Raising a lower bound with many small moment matrices: one B–H σ bond and one B–N π bond of the molecule BN=C

The molecule CH₄BN (SMILES BN=C). Bond lengths in Å: B–N 1.33; B–H5 1.17. We keep 4 electrons in 4 atom-centred combinations of RHF/6-31G* orbitals, and freeze the other 18. They are 1 = sp(B→H5), 2 = s(H5), 3 = p(B), 4 = p(N).

Let a_p and b_p remove an up and a down electron from orbital p, and E_pq = a_p†a_q + b_p†b_q. Then H = Σ h_pq E_pq + ½ Σ (pq|rs) (E_pq E_rs − δ_qr E_ps) is defined by these rounded integrals, with h_pq = h_qp and (pq|rs) = (qp|rs) = (rs|pq). Any others are set to zero. That can drop small repulsion integrals, apart from their mean field, which we add to h. With that and the rounding, this H is only a model of the active space. Energies are in millihartree.
h11 = −1355, h22 = −1306, h33 = −1276, h44 = −1537, h12 = −419, h34 = −131
(11|11) = 641, (11|22) = 467, (11|33) = 491, (11|44) = 310, (22|22) = 841, (22|33) = 342, (22|44) = 233, (33|33) = 489, (33|44) = 323, (44|44) = 702
(12|12) = 12, (13|13) = 59, (23|23) = 3, (34|34) = 6
(11|12) = 11, (11|34) = −8, (22|12) = 6, (22|34) = −6, (33|12) = −6, (33|34) = −2, (44|12) = −10, (44|34) = −11
(13|14) = −5, (13|23) = 2

E₀ is the lowest energy of this finite-basis H for 4 electrons with total spin 0. ⟨H⟩ is linear in the moments γ_pq = ⟨E_pq⟩ and Γ(pq|rs) = ⟨E_pq E_rs⟩ − δ_qr γ_ps, the spin-free one- and two-electron reduced density matrices (RDMs). As H is real, we can take the state to be real, with γ_pq = γ_qp and Γ(pq|rs) = Γ(rs|pq) = Γ(qp|sr). Minimizing ⟨H⟩ over all values of the moments that meet a chosen set of necessary conditions is a semidefinite program, and gives a lower bound (the variational 2-RDM method, or bootstrap).

Our operators are the excitations E_pq, the triplet excitations M_pq = √6 b_p†a_q, the singlet pairs S_pq = b_q a_p + b_p a_q, the triplet pairs T_pq = √6 a_q a_p, the hole pairs S† and T†, and c_p = √2 a_p and c†. The square roots only clear fractions. Averaging a state over all directions of its spin leaves γ and Γ unchanged, so we always do so, for trial states too. Then γ and Γ determine the averages of our operators' products. Normal ordering gives
⟨E_pq†E_rs⟩ = δ_pr γ_qs + Γ(qp|rs)
⟨M_pq†M_rs⟩ = 3δ_pr γ_qs − Γ(qp|rs) − 2Γ(qs|rp)
⟨S_pq†S_rs⟩ = Γ(pr|qs) + Γ(ps|qr)
⟨T_pq†T_rs⟩ = Γ(pr|qs) − Γ(ps|qr)
For holes, add 2δ_pq w_rs + 2δ_rs w_pq − δ_ps w_rq − δ_rq w_ps to each Γ(pq|rs), where w = δ − γ.

The N-representability conditions that we impose are:
- Sum rules, two for the number of electrons and one for the total spin: R = Σ γ_pp − 4, R_pq = Σ_r Γ(pq|rr) − 3γ_pq and V_pq = Σ_r Γ(pr|rq) are zero.
- Box bounds: 0 ≤ γ_pp ≤ 2, 0 ≤ Γ(pp|qq) ≤ 4, and any other γ is within ±1 and Γ within ±2.
- ⟨A†A⟩ ≥ 0 for each single operator A above.
- The square O†O has ⟨O†O⟩ ≥ 0 for every real combination O of the operators in a chosen basis, so that their moment matrix ⟨A†B⟩ is positive semidefinite. It has a block for each type of operator, and the constant 1 counts as type E. Complete blocks give the P (S, T), Q (S†, T†) and G (E, M) conditions.

This H is small enough to diagonalize, so we do that first. To make a trial state, we take the main kets of the exact lowest state, and optimize and round their amplitudes. This trial state, which we don't normalize, gives an upper bound. In its kets, pq creates the singlet pair a_p†b_q† + a_q†b_p†, and pp creates a_p†b_p†.
ψ = 100|12 44⟩ + 87|22 44⟩ + 84|11 44⟩ + 56|12 34⟩ + 49|22 34⟩ + 45|11 34⟩ + 15|12 33⟩ + 14|22 33⟩ + 12|11 33⟩ − 5|33 44⟩ + 2|13 24⟩
Its energy is U ≈ −4371.467, and its correlation energy, counted from the determinant of its most occupied natural orbitals, is 20. The orbitals hold 0.98, 1.02, 0.40 and 1.60 electrons. By the gap we mean U minus the lower bound, and by a gain or loss a rise or fall of the lower bound. We also solve with complete blocks beforehand, and use that bound and E₀ to judge our progress and decide when to stop.

We start with these operators in the basis:
Complete blocks: S†, T†
The bound is then −4526.9.

Small matrices are cheaper than large ones, so instead of enlarging that basis we now choose small sets of operators of one type, and require each set's own moment matrix to be positive semidefinite. Sets may overlap. A step can start a new set, extend one, or merge two, and its cost is the number of new entries below the diagonal. At each step we look for moves that would rule out the current minimizer, and shortlist them by cheap estimates that use ψ. We try each candidate by solving again, and keep the one that gains most for its cost. Those that we show or work through are picked afterwards: the best of each sort of move, and a random sample of the others. Choices are made before rounding, and ties or very near ties are broken arbitrarily. Gains, losses and computed bounds follow from the rounded gaps, so a very small gain or loss shows as zero. Moments, matrix entries, weights and other diagnostics are each rounded from unrounded values, so they can disagree in the last digits, or show as zero when small. Numbers are computed in floating point unless they are called proved. Proved bounds are rounded outwards, and the windows between them come from the printed numbers, as do percentages. By the minimizer we mean the optimal moments, taken near their analytic centre if they aren't unique.

Steps 1 to 4, showing only what we keep:
step | gap | choice | cost | gain
1 | 155.4 | start {S12, S22} | 1 | 90.5
2 | 64.9 | start {S11, S33} | 1 | 29.8
3 | 35.1 | start {E31, E32} | 1 | 11.4
4 | 23.66 | start {S11, S12} | 1 | 6.23

The dual solution is a certificate: it writes ⟨H⟩ as the bound plus nonnegative terms, such as weighted squares. A term's slack is its value in ψ, so the slacks add up to the gap and show where the bound, or ψ, falls short. In a tight certificate, an operator's square can therefore have a large weight only if the operator nearly annihilates ψ. A certificate's split into squares isn't unique, so squares that we quote in different places can come from different splits.

Step 5. The gap is 17.43. We try 19 candidates, and show 7.
Slack in each block or other part of the certificate, leaving out any that rounds to zero: E 1.9, S 7.5, S† 6.9, T† 1.1.
Terms with most slack, taking at most one from each block: the square of S33 + 0.45 S11 with weight 35 has 6.7; the square of S14† + 0.94 S13† − 0.6 S24† + … with weight 55 has 2.7; the square of E31 − 0.99 E32 with weight 93 has 1.9.
The off-diagonal moments that lower the minimizer's energy most, relative to ψ, are Γ(13|13) = −0.17 (−0.01 in ψ; coefficient 59 in ⟨H⟩, counting every term with this moment), γ34 = 0.805 (0.777 in ψ; coefficient −262 in ⟨H⟩), Γ(13|31) = −0.227 (−0.204 in ψ; coefficient 59 in ⟨H⟩) and Γ(13|14) = 0.11 (0.01 in ψ; coefficient −10 in ⟨H⟩).
candidate | a violated O | ⟨O†O⟩ | in ψ | cost | gain
merge {S11, S33} and {S11, S12} | S33 + 0.9 S11 − 0.7 S12 | −1.0 | 0.06 | 1 | 5.64
add S12 to {S11, S33} | S33 + 0.9 S11 − 0.7 S12 | −1.0 | 0.06 | 2 | 5.64
start {M12, M22} | M12 + 0.8 M22 | −0.033 | 0.012 | 1 | 0.83
start {M13, M31, M32} | M31 − M32 − 0.9 M13 | −1.0 | 0.59 | 3 | 2.82
start {M33, M34} | M33 − 0.6 M34 | −0.12 | 0.010 | 1 | 1.65
start {M33, M44} | M33 + 0.9 M44 | −0.039 | 0.013 | 1 | 1.08
start {S13, S23} | S13 − 0.8 S23 | −0.079 | 0.0064 | 1 | 2.21
We merge {S11, S33} and {S11, S12}.

Step 6. The gap is 11.79. We try 20 candidates, and show 8.
Terms with most slack: the square of S24† + 0.73 S23† − 0.61 S14† + … with weight 71 has 2.3; the square of E31 − 0.99 E32 with weight 68 has 1.4.
The minimizer has Γ(23|23) = 0.05 (−0.02 in ψ; coefficient 3 in ⟨H⟩), Γ(13|13) = −0.06 (−0.01 in ψ; coefficient 59 in ⟨H⟩), Γ(11|11) = 0.36, Γ(12|12) = 0.40, Γ(22|22) = 0.40 and Γ(33|33) = 0.02. For O = S33 + 0.9 S11 − 0.9 S22,
⟨O†O⟩ = 2Γ(33|33) + 1.62Γ(11|11) + 1.62Γ(22|22) + 3.6Γ(13|13) − 3.6Γ(23|23) − 3.24Γ(12|12) = 0.04 + 0.58 + 0.65 − 0.22 − 0.18 − 1.30 = −0.43, against 0.062 in ψ.
candidate | a violated O | ⟨O†O⟩ | in ψ | cost | gain
merge {S12, S22} and {S11, S12, S33} | S33 + 0.9 S11 − 0.9 S22 | −0.43 | 0.062 | 2 | 2.83
add S22 to {S11, S12, S33} | S33 + 0.9 S11 − 0.9 S22 | −0.43 | 0.062 | 3 | 2.83
start {M11, M12} | M12 − 0.8 M11 | −0.13 | 0.012 | 1 | 2.24
start {M11, M21} | M21 + 0.8 M11 | −0.073 | 0.0027 | 1 | 3.06
start {M11, M22} | M11 + M22 | −0.077 | 0.0017 | 1 | 3.02
start {M33, M44} | M33 + M44 | −0.077 | 0.0017 | 1 | 3.03
start {M34, M44} | M44 + 0.6 M34 | −0.022 | 0.010 | 1 | 0.56
start {S11, S22, S33} | S33 + 0.9 S11 − 0.9 S22 | −0.43 | 0.062 | 3 | 2.50
We start {M11, M21}.

Step 7. The gap is 8.73. We try 18 candidates, and show 7.
The minimizer has Γ(13|13) = −0.059 (−0.01 in ψ; coefficient 59 in ⟨H⟩), Γ(23|23) = 0.015 (−0.015 in ψ; coefficient 3 in ⟨H⟩), Γ(11|11) = 0.40, Γ(12|12) = 0.407, Γ(22|22) = 0.42 and Γ(33|33) = 0.04. For O = S11 − 0.9 S22 + 0.9 S33,
⟨O†O⟩ = 2Γ(11|11) + 1.62Γ(22|22) + 1.62Γ(33|33) − 3.6Γ(12|12) + 3.6Γ(13|13) − 3.24Γ(23|23) = 0.800 + 0.680 + 0.065 − 1.465 − 0.212 − 0.049 = −0.181, against 0.046 in ψ.
candidate | a violated O | ⟨O†O⟩ | in ψ | cost | gain
merge {S12, S22} and {S11, S12, S33} | S11 − 0.9 S22 + 0.9 S33 | −0.18 | 0.046 | 2 | 1.13
add M12 to {M11, M21} | M12 − 0.9 M11 | −0.088 | 0.0020 | 2 | 0.60
add M33 to {M11, M21} | M21 + 0.8 M11 − 0.06 M33 | −0.0046 | 0.0045 | 2 | 0.28
add M43 to {M11, M21} | M21 + 0.8 M11 + 0.8 M43 | −0.087 | 0.047 | 2 | 0.40
add S34 to {S11, S12, S33} | S33 + 0.8 S11 − 0.6 S12 − 0.3 S34 | −0.075 | 0.0016 | 3 | 0.53
start {M33, M34} | M33 − 0.6 M34 | −0.088 | 0.010 | 1 | 0.69
start {S13, S23} | S13 − 0.7 S23 | −0.068 | 0.013 | 1 | 1.05
We start {S13, S23}.

Step 8. The gap is 7.68. We try 18 candidates, and show 8.
Slack by part: single operators 0.1, E 0.1, M 0.1, S 1.0, S† 4.5, T† 1.9.
The minimizer has Γ(23|23) = 0.020 (−0.015 in ψ; coefficient 3 in ⟨H⟩), Γ(13|13) = −0.039 (−0.015 in ψ; coefficient 59 in ⟨H⟩), Γ(11|11) = 0.39, Γ(12|12) = 0.413, Γ(22|22) = 0.44 and Γ(33|33) = 0.02. For O = S33 + 0.9 S11 − 0.8 S22,
⟨O†O⟩ = 2Γ(33|33) + 1.62Γ(11|11) + 1.28Γ(22|22) + 3.6Γ(13|13) − 3.2Γ(23|23) − 2.88Γ(12|12) = 0.040 + 0.632 + 0.563 − 0.140 − 0.064 − 1.189 = −0.158, against 0.056 in ψ.
candidate | a violated O | ⟨O†O⟩ | in ψ | cost | gain
merge {S12, S22} and {S11, S12, S33} | S33 + 0.9 S11 − 0.8 S22 | −0.16 | 0.056 | 2 | 0.52
add S22 to {S11, S12, S33} | S33 + 0.9 S11 − 0.8 S22 | −0.16 | 0.056 | 3 | 0.52
add S34 to {S11, S12, S33} | S33 − 0.2 S34 + 0.1 S11 | −0.021 | 0.0073 | 3 | 0.75
start {E11, E43, E44} | E43 − 0.8 E44 + 0.5 E11 | −0.12 | 0.10 | 3 | 0.71
start {E21, E22, E33} | E22 − 0.8 E21 − 0.6 E33 | −0.083 | 0.11 | 3 | 1.31
start {M34, M44} | M44 + 0.6 M34 | −0.021 | 0.010 | 1 | 0.42
start {S33, S34} | S33 − 0.2 S34 | −0.010 | 0.0060 | 1 | 0.26
start {S33, S44} | S33 − 0.14 S44 | −0.0086 | 0.0022 | 1 | 0.06
We start {E21, E22, E33}.

Step 9. The gap is 6.37. We try 19 candidates, and show 4.
Terms with most slack: the square of S24† − 0.83 S14† − 0.48 S13† + 0.43 S23† with weight 58 has 2.1; the square of E22 − 0.86 E21 − 0.35 E33 with weight 26 has 1.2.
Off the diagonal, the energy is lowered most by γ34 = 0.787 (0.777 in ψ; coefficient −262 in ⟨H⟩), Γ(13|13) = −0.038 (−0.015 in ψ; coefficient 59 in ⟨H⟩), Γ(22|34) = 0.87 (0.80 in ψ; coefficient −12 in ⟨H⟩) and Γ(34|44) = 0.694 (0.675 in ψ; coefficient −22 in ⟨H⟩).
The minimizer has Γ(23|23) = 0.017 (−0.015 in ψ; coefficient 3 in ⟨H⟩), Γ(13|13) = −0.038 (−0.015 in ψ; coefficient 59 in ⟨H⟩), Γ(11|11) = 0.40, Γ(12|12) = 0.415, Γ(22|22) = 0.44 and Γ(33|33) = 0.019. For O = S33 + 0.9 S11 − 0.8 S22,
⟨O†O⟩ = 2Γ(33|33) + 1.62Γ(11|11) + 1.28Γ(22|22) + 3.6Γ(13|13) − 3.2Γ(23|23) − 2.88Γ(12|12) = 0.038 + 0.648 + 0.563 − 0.137 − 0.054 − 1.195 = −0.137, against 0.056 in ψ.
candidate | a violated O | ⟨O†O⟩ | in ψ | cost | gain
merge {S12, S22} and {S11, S12, S33} | S33 + 0.9 S11 − 0.8 S22 | −0.14 | 0.056 | 2 | 0.44
add S22 to {S11, S12, S33} | S33 + 0.9 S11 − 0.8 S22 | −0.14 | 0.056 | 3 | 0.44
add S34 to {S11, S12, S33} | S33 − 0.2 S34 + 0.1 S11 | −0.018 | 0.0073 | 3 | 0.52
start {M34, M44} | M44 + 0.6 M34 | −0.028 | 0.010 | 1 | 0.55
We start {M34, M44}.

Step 10. The gap is 5.82. We try 22 candidates, and show 6.
The minimizer has Γ(23|23) = 0.017 (−0.015 in ψ; coefficient 3 in ⟨H⟩), Γ(13|13) = −0.038 (−0.015 in ψ; coefficient 59 in ⟨H⟩), Γ(11|11) = 0.39, Γ(12|12) = 0.417, Γ(22|22) = 0.43 and Γ(33|33) = 0.02. For O = S11 + S33 − 0.9 S22,
⟨O†O⟩ = 2Γ(11|11) + 2Γ(33|33) + 1.62Γ(22|22) + 4Γ(13|13) − 3.6Γ(12|12) − 3.6Γ(23|23) = 0.780 + 0.040 + 0.697 − 0.152 − 1.501 − 0.061 = −0.197, against 0.056 in ψ.
candidate | a violated O | ⟨O†O⟩ | in ψ | cost | gain
merge {S12, S22} and {S11, S12, S33} | S11 + S33 − 0.9 S22 | −0.20 | 0.056 | 2 | 0.74
add M44 to {M11, M21} | M21 + 0.8 M11 + 0.1 M44 | −0.0074 | 0.010 | 2 | 0.52
add S33 to {S12, S22} | S22 − S33 − 0.9 S12 | −0.15 | 0.056 | 2 | 0.17
start {M12, M21} | M21 + 0.9 M12 | −0.028 | 0.0044 | 1 | 0.11
start {M33, M43} | M43 + 0.2 M33 | −0.014 | 0.0067 | 1 | 0.33
start {M43, M44} | M43 − 0.3 M44 | −0.025 | 0.0013 | 1 | 0.23
We merge {S12, S22} and {S11, S12, S33}.

Step 11. The gap is 5.08. We try 19 candidates, and show 5.
The minimizer has Γ(33|44) = 0.382 (0.373 in ψ) and Γ(34|43) = 0.382 (0.370 in ψ; coefficient 6 in ⟨H⟩). For A = M43 and B = M33,
⟨A†A⟩ = 3γ33 − 2Γ(33|44) − Γ(34|43) = 0.0824
⟨A†B⟩ = −3Γ(33|34) = −0.317, ⟨B†B⟩ = 3γ33 − 3Γ(33|33) = 1.145
So O = A + 0.3B has ⟨O†O⟩ = −0.0048, against 0.0013 in ψ.
candidate | a violated O | ⟨O†O⟩ | in ψ | cost | gain
add E11 to {E21, E22, E33} | E22 − 0.85 E21 − 0.3 E33 − 0.06 E11 | −0.0036 | 0.040 | 3 | 0.11
add E43 to {E21, E22, E33} | E22 − 0.7 E21 − 0.5 E33 − 0.3 E43 | −0.022 | 0.053 | 3 | 0.30
add M43 to {M11, M21} | M21 + 0.8 M11 + 0.6 M43 | −0.048 | 0.025 | 2 | 0.42
start {E13, E41, E42} | E41 − 0.9 E42 − 0.3 E13 | −0.033 | 0.025 | 3 | 0.17
start {M33, M43} | M43 + 0.3 M33 | −0.0048 | 0.0013 | 1 | 0.15
We add M43 to {M11, M21}.

Step 12. The gap is 4.66. We try 19 candidates, and show 6.
Terms with most slack: the square of E22 − 0.86 E21 − 0.36 E33 with weight 36 has 1.7; the square of S13† + 0.57 S14† + 0.57 S23† − 0.14 S24† with weight 32 has 0.6.
Off the diagonal, the energy is lowered most by γ34 = 0.782 (0.777 in ψ; coefficient −262 in ⟨H⟩), Γ(13|13) = −0.027 (−0.015 in ψ; coefficient 59 in ⟨H⟩) and Γ(22|34) = 0.85 (0.80 in ψ; coefficient −12 in ⟨H⟩).
The minimizer has Γ(13|14) = 0.06 (0.01 in ψ; coefficient −10 in ⟨H⟩) and Γ(11|11) = 0.389 (0.399 in ψ). For A = S11, B = S12 and C = S34,
⟨A†A⟩ = 2Γ(11|11) = 0.779
⟨A†B⟩ = 2Γ(11|12) = 0.955, ⟨B†B⟩ = Γ(11|22) + Γ(12|21) = 1.177
⟨A†C⟩ = 2Γ(13|14) = 0.11, ⟨B†C⟩ = Γ(13|24) + Γ(14|23) = −0.07, ⟨C†C⟩ = Γ(33|44) + Γ(34|43) = 0.76
So O = A − 0.8B − 0.2C has ⟨O†O⟩ = −0.032, against 0.031 in ψ.
candidate | a violated O | ⟨O†O⟩ | in ψ | cost | gain
add E34 to {E21, E22, E33} | E22 − 0.9 E33 − 0.8 E21 + 0.26 E34 | −0.017 | 0.064 | 3 | 0.32
add E44 to {E21, E22, E33} | E22 − 0.8 E21 − 0.4 E33 − 0.05 E44 | −0.0027 | 0.047 | 3 | 0.15
add S34 to {S11, S12, S22, S33} | S11 + S33 − 0.8 S12 − 0.5 S34 | −0.16 | 0.038 | 4 | 0.42
start {E13, E23} | E23 + 0.9 E13 | −0.0065 | 0.0089 | 1 | 0.09
start {E13, E41, E42} | E41 − 0.9 E42 − 0.4 E13 | −0.040 | 0.039 | 3 | 0.24
start {E23, E41, E42} | E41 − 0.9 E42 + 0.4 E23 | −0.042 | 0.042 | 3 | 0.24
We add E34 to {E21, E22, E33}.

Step 13. The gap is 4.34. We try 21 candidates, and show 7.
The minimizer has Γ(14|32) = −0.34 (−0.39 in ψ; coefficient 0 in ⟨H⟩) and Γ(14|41) = −0.790 (−0.772 in ψ; coefficient 0 in ⟨H⟩). For A = E31, B = E41 and C = E32,
⟨A†A⟩ = γ11 + Γ(13|31) = 0.789
⟨A†B⟩ = Γ(13|41) = −0.3750, ⟨B†B⟩ = γ11 + Γ(14|41) = 0.186
⟨A†C⟩ = γ12 + Γ(13|32) = 0.780, ⟨B†C⟩ = Γ(14|32) = −0.344, ⟨C†C⟩ = γ22 + Γ(23|32) = 0.801
So O = A + 0.9B − 0.6C has ⟨O†O⟩ = −0.011, against 0.013 in ψ.
candidate | a violated O | ⟨O†O⟩ | in ψ | cost | gain
merge {M34, M44} and {M11, M21, M43} | M44 + 0.9 M21 + 0.7 M11 + 0.5 M34 − 0.1 M43 | −0.030 | 0.0083 | 6 | 0.36
add E41 to {E31, E32} | E31 + 0.9 E41 − 0.6 E32 | −0.011 | 0.013 | 2 | 0.07
add E11 to {E21, E22, E33, E34} | E22 − 0.84 E21 − 0.7 E33 + 0.2 E34 − 0.1 E11 | −0.0050 | 0.049 | 4 | 0.18
add S34 to {S11, S12, S22, S33} | S11 + S33 − 0.8 S12 − 0.5 S34 | −0.16 | 0.038 | 4 | 0.38
start {E13, E24, E41} | E13 + 0.5 E24 − 0.3 E41 | −0.025 | 0.026 | 3 | 0.38
start {M12, M21, M43} | M21 + 0.94 M12 + 0.3 M43 | −0.0080 | 0.0087 | 3 | 0.12
start {M33, M43} | M43 + 0.3 M33 | −0.0036 | 0.0013 | 1 | 0.03
We start {E13, E24, E41}.

Step 14. The gap is 3.96. We try 18 candidates, and show 5.
The minimizer has Γ(34|44) = 0.6792 (0.675 in ψ; coefficient −22 in ⟨H⟩), Γ(44|44) = 1.215 (1.229 in ψ), Γ(33|44) = 0.376 and Γ(34|43) = 0.376. For O = S34 − 0.56 S44,
⟨O†O⟩ = [Γ(33|44) + Γ(34|43)] + 0.6272Γ(44|44) − 2.24Γ(34|44) = 0.7520 + 0.7620 − 1.5214 = −0.0074, against 0.0019 in ψ.
candidate | a violated O | ⟨O†O⟩ | in ψ | cost | gain
add E11 to {E21, E22, E33, E34} | E22 − 0.84 E21 − 0.6 E33 + 0.17 E34 − 0.1 E11 | −0.0048 | 0.041 | 4 | 0.21
add E43 to {E21, E22, E33, E34} | E22 − 0.8 E33 − 0.7 E21 + 0.2 E34 − 0.2 E43 | −0.010 | 0.043 | 4 | 0.30
add E42 to {E13, E24, E41} | E13 − 0.9 E41 + 0.8 E42 + 0.5 E24 | −0.041 | 0.019 | 3 | 0.04
start {M33, M34} | M33 − 0.55 M34 | −0.012 | 0.0011 | 1 | 0.10
start {S34, S44} | S34 − 0.56 S44 | −0.0074 | 0.0019 | 1 | 0.07
We start {M33, M34}.

Step 15. The gap is 3.86. We try 20 candidates, and show 7.
Slack by part: single operators 0.09, E 2.24, M 0.26, S 0.44, S† 0.58, T† 0.25.
The minimizer has Γ(33|44) = 0.379 (0.373 in ψ) and Γ(34|34) = 0.181 (0.185 in ψ; coefficient 6 in ⟨H⟩). For A = M33, B = M43 and C = M34,
⟨A†A⟩ = 3γ33 − 3Γ(33|33) = 1.1365
⟨A†B⟩ = −3Γ(33|34) = −0.3073, ⟨B†B⟩ = 3γ33 − 2Γ(33|44) − Γ(34|43) = 0.0830
⟨A†C⟩ = 3γ34 − 3Γ(33|34) = 2.0340, ⟨B†C⟩ = −3Γ(34|34) = −0.5435, ⟨C†C⟩ = 3γ44 − 2Γ(33|44) − Γ(34|43) = 3.640
So O = A + 0.9B − 0.43C has ⟨O†O⟩ = −0.0049, against 0.0020 in ψ.
candidate | a violated O | ⟨O†O⟩ | in ψ | cost | gain
merge {M11, M21, M43} and {M33, M34} | M33 − 0.9 M21 − 0.7 M11 − 0.54 M34 | −0.020 | 0.0067 | 6 | 0.51
add the constant to {E21, E22, E33, E34} | E22 − 0.8 E21 − 0.7 E33 + 0.2 E34 − 0.1 | −0.0047 | 0.042 | 4 | 0.20
add E43 to {E21, E22, E33, E34} | E22 − 0.8 E33 − 0.7 E21 + 0.2 E34 − 0.2 E43 | −0.014 | 0.043 | 4 | 0.26
add M43 to {M33, M34} | M33 + 0.9 M43 − 0.43 M34 | −0.0049 | 0.0020 | 2 | 0.04
start {E11, E43, E44} | E43 − 0.7 E44 + 0.3 E11 | −0.012 | 0.042 | 3 | 0.11
start {E13, E23, E41} | E23 + 0.9 E13 − 0.1 E41 | −0.0048 | 0.0074 | 3 | 0.03
start {S11, S34, S44} | S34 − 0.56 S44 − 0.1 S11 | −0.0046 | 0.0062 | 3 | 0.04
We merge {M11, M21, M43} and {M33, M34}.

Steps 16 to 21, showing only what we keep:
step | gap | choice | cost | gain
16 | 3.35 | add E43 to {E21, E22, E33, E34} | 4 | 0.35
17 | 3.00 | add E12 to {E21, E22, E33, E34, E43} | 5 | 0.93
18 | 2.066 | add the constant to {E12, E21, E22, E33, E34, E43} | 6 | 0.543
19 | 1.523 | add S34 to {S11, S12, S22, S33} | 4 | 0.153
20 | 1.370 | add E42 to {E31, E32} | 2 | 0.107
21 | 1.263 | add M12 to {M11, M21, M33, M34, M43} | 5 | 0.105

We stop here, because the gap meets our target of 1.171. We did try 13 more candidates, which would have gained up to 0.205, but we leave them out. We end with 7 sets and 54 entries, for which the bound is −4372.625 and the gap is 1.158:
set | loss if removed
E13, E24, E41 | 0.000
1, E12, E21, E22, E33, E34, E43 | 4.77
E31, E32, E42 | 0.169
M34, M44 | 0.000
M11, M12, M21, M33, M34, M43 | 2.55
S13, S23 | 0.000
S11, S12, S22, S33, S34 | 14.48
Merging all the sets of each type would take 120 entries and leave a gap of 0.929.

Completing every block, which gives all of P, Q and G, would leave a gap of 0.832. Adding the T1 and T2 conditions as well, ⟨O†O + OO†⟩ ≥ 0 for every cubic O, would leave 0.027.

For a proof in whole numbers, we take the conditions that we chose, and leave out operators or split blocks wherever that loses little. We then search for whole numbers near their sum-of-squares certificate for 20⟨H⟩, by lattice reduction and simulated annealing. Each Gram matrix Z below is given by its lower triangle. It is positive semidefinite, since in Gaussian elimination no pivot is negative, and a zero pivot has only zeros beside it, and so Σ Z_AB ⟨A†B⟩ ≥ 0.

E22: 3455
1: −2920 3324
E33: −623 −256 831
E21: −1593 1333 299 735
E43: −248 −509 702 125 622
E12: 1325 −1168 −195 −610 −55 511
E34: 107 15 −117 −51 −96 35 17
Pivots: 3455, 856, 3.4, 0.25, 0.11, 0.05, 0.02

E42: 537
E31: 500 467
E32: −221 −207 92
Pivots: 537, 1.5, 0.01

M33: 1458
M21: −115 1272
M43: 817 250 1218
M11: −7 947 134 750
M34: −682 79 −270 6 336
M12: −156 114 27 33 90 73
Pivots: 1458, 1263, 682, 27, 0.003, 0.005

S22: 1550
S11: −564 1112
S12: −883 −417 1105
S33: −37 194 −110 376
S34: 20 −50 19 −104 29
Pivots: 1550, 907, 0.85, 42, 0.07

S12†: 3484
S44†: 0 2138
S11†: 2494 0 1812
S22†: 1574 0 1100 738
S34†: −19 −12 0 −20 165
S33†: 130 −327 101 52 92 105
Pivots: 3484, 2138, 27, 0.11, 113, 0.03

S24†: 500
S14†: 397 322
S13†: 212 178 104
S23†: 219 180 102 102
Pivots: 500, 6.8, 0.32, 0

Single squares, with |O|² = O†O: 2953|T12|²
Sum rules: −13901 R + 3103 R11 − 1194 R12 + 1385 R22 + 6599 R33 − 396 R34 + 2775 R44 − 291 V11 − 794 V12 − 1006 V22 + 872 V33 + 4 V34 − 31 V44
Subtract the averages of all these from 20⟨H⟩. For example, these coefficients of 20⟨H⟩ split as follows:
γ12: −16760 = −3270 (E) + 198 (M) − 17270 (S†) + 3582 (sum rules)
γ34: −5240 = −1222 (E) − 4092 (M) − 1114 (S†) + 1188 (sum rules)
Γ(11|12): 440 = −5880 (M) − 1668 (S) + 9976 (S†) − 1988 (sum rules)
Γ(11|34): −320 = −280 (M) + 356 (S†) − 396 (sum rules)
Γ(12|44): −400 = 794 (S†) − 1194 (sum rules)
Γ(13|31): 1180 = 467 (E) + 28 (M) + 104 (S†) + 581 (sum rules)
Γ(34|44): −440 = −48 (S†) − 392 (sum rules)
Every moment cancels, and the remainder is −87454.
So E₀ ≥ −87454/20. The computed bound was −4372.625, so this shorter proof gives up 0.075.

With the trial state, we have proved −4372.700 ≤ E₀ ≤ −4371.467, a window of 1.233, or 6.2% of ψ's correlation energy. Our earlier diagonalization gave E₀ ≈ −4371.495, so the lower bound is off by 1.205 and the upper by 0.028.